Three bosons in a quartic double well, in one dimension

Three bosons (ħ = m = 1) move in the continuum on the whole line, in the potential v(x) = 0.02x⁴ − 0.08x². They have the Rydberg-dressed repulsion w(r) = 2/[1 + r⁶]. E is the lowest level, and E′ the second level.

Bounds, including those on v and orbital energies, are rounded outwards (lower ones down, upper ones up); a tiny safety margin can shift even round values. Gaps come from the printed numbers.

Cutting the line at ±6 with Neumann conditions can only lower E, and v ≥ 23.039 outside. With one, two or three particles out there, their repulsion dropped and the rest bounded as below, the energy is at least 0.559 + 23.039 = 23.598, 0.082 + 2 × 23.039 = 46.160 or 3 × 23.039 = 69.117. So a lower bound for |x| < 6 holds on the whole line, up to 23.598.

Inside the cuts, orbitals 1 to 5 have energies of at least 0.082, 0.417, 0.968, 1.611, 2.334. Dropping w gives E ≥ 3 × 0.082 = 0.246.

A preliminary trial state gives E ≤ 1.66. Bazley's inequality w ≥ P[P(w + c)⁻¹P]⁻¹P − c holds for any projection P and shift c > 0. If P keeps the orbital products with energy under the cutoff 1.66 + 3c, all others stay at or above 1.66, and a finite matrix gives the bound. Projected singly, the pairs in the orbitals (1,1,1), even or odd under exchange, would trade means for harmonic means:
pair | number | ⟨w⟩ | 1/⟨1/(w + 0.02)⟩ − 0.02
(1,1) even | 3 | 0.882 | 0.066
First order is about 0.246 + 3 × 0.882 ≈ 2.892. The cutoff 1.72 keeps six states and gives 0.729. The best trial state's main configurations in the first eight orbitals have these uncertified weights.
orbitals | energy | in that matrix's lowest state | in the best trial state
(1,1,1) | 3 × 0.082 = 0.246 | 0.8991 | 0.4488
(1,1,3) | 2 × 0.082 + 0.968 = 1.132 | 0.0388 | 0.2282
(1,2,2) | 0.082 + 2 × 0.417 = 0.916 | 0.0621 | 0.2189
(3,3,3) | 3 × 0.968 = 2.904 | left out | 0.0209
(2,3,4) | 0.417 + 0.968 + 1.611 = 2.996 | left out | 0.0197
(2,2,5) | 2 × 0.417 + 2.334 = 3.168 | left out | 0.0155
(1,2,4) | 0.082 + 0.417 + 1.611 = 2.110 | left out | 0.0138
all others | – | under 0.0005 | 0.0342

Rayleigh–Ritz with walls at ±6 gives upper bounds, and gaps are relative to w's effect, 1.41.
c | cutoff | Neumann states | lower | upper | gap | time
0.02 | 1.72 | 6 | 0.72 | 1.88 | 82% | 50 ms
0.5 | 3.16 | 17 | 1.55 | 1.76 | 15% | 50 ms
1.5 | 6.16 | 57 | 1.642 | 1.658 | 1.1% | 60 ms
3 | 10.66 | 163 | 1.6484 | 1.6565 | 0.57% | 90 ms
5 | 16.66 | 396 | 1.6523 | 1.6553 | 0.21% | 0.17 s
10 | 31.66 | 1487 | 1.65429 | 1.65442 | 0.0092% | 2.1 s
So 1.65429 ≤ E ≤ 1.65442. The trial state has ⟨Σw⟩ ≈ 0.785 and largest natural occupations 2.217, 0.543, 0.199, 0.031.

The same method encloses the other states.
state | bound without w (inside the cuts) | main orbitals and weight | lower | upper | minus E
second level | 0.581 | (2,2,2), 38% | 2.26355 | 2.26370 | [0.60913, 0.60941]
third level | 0.916 | (1,2,4), 31% | 2.74480 | 2.74496 | [1.09038, 1.09067]

Other repulsions give:
w | E | E′ − E
0.2/[1 + r⁶] | [0.48998, 0.49002] | [0.38076, 0.38084]
0.5/[1 + r⁶] | [0.78233, 0.78248] | [0.43973, 0.44032]
1/[1 + r⁶] | [1.1510, 1.1522] | [0.5069, 0.5094]
3/[1 + r⁶] | [1.9677, 1.9722] | [0.6826, 0.6922]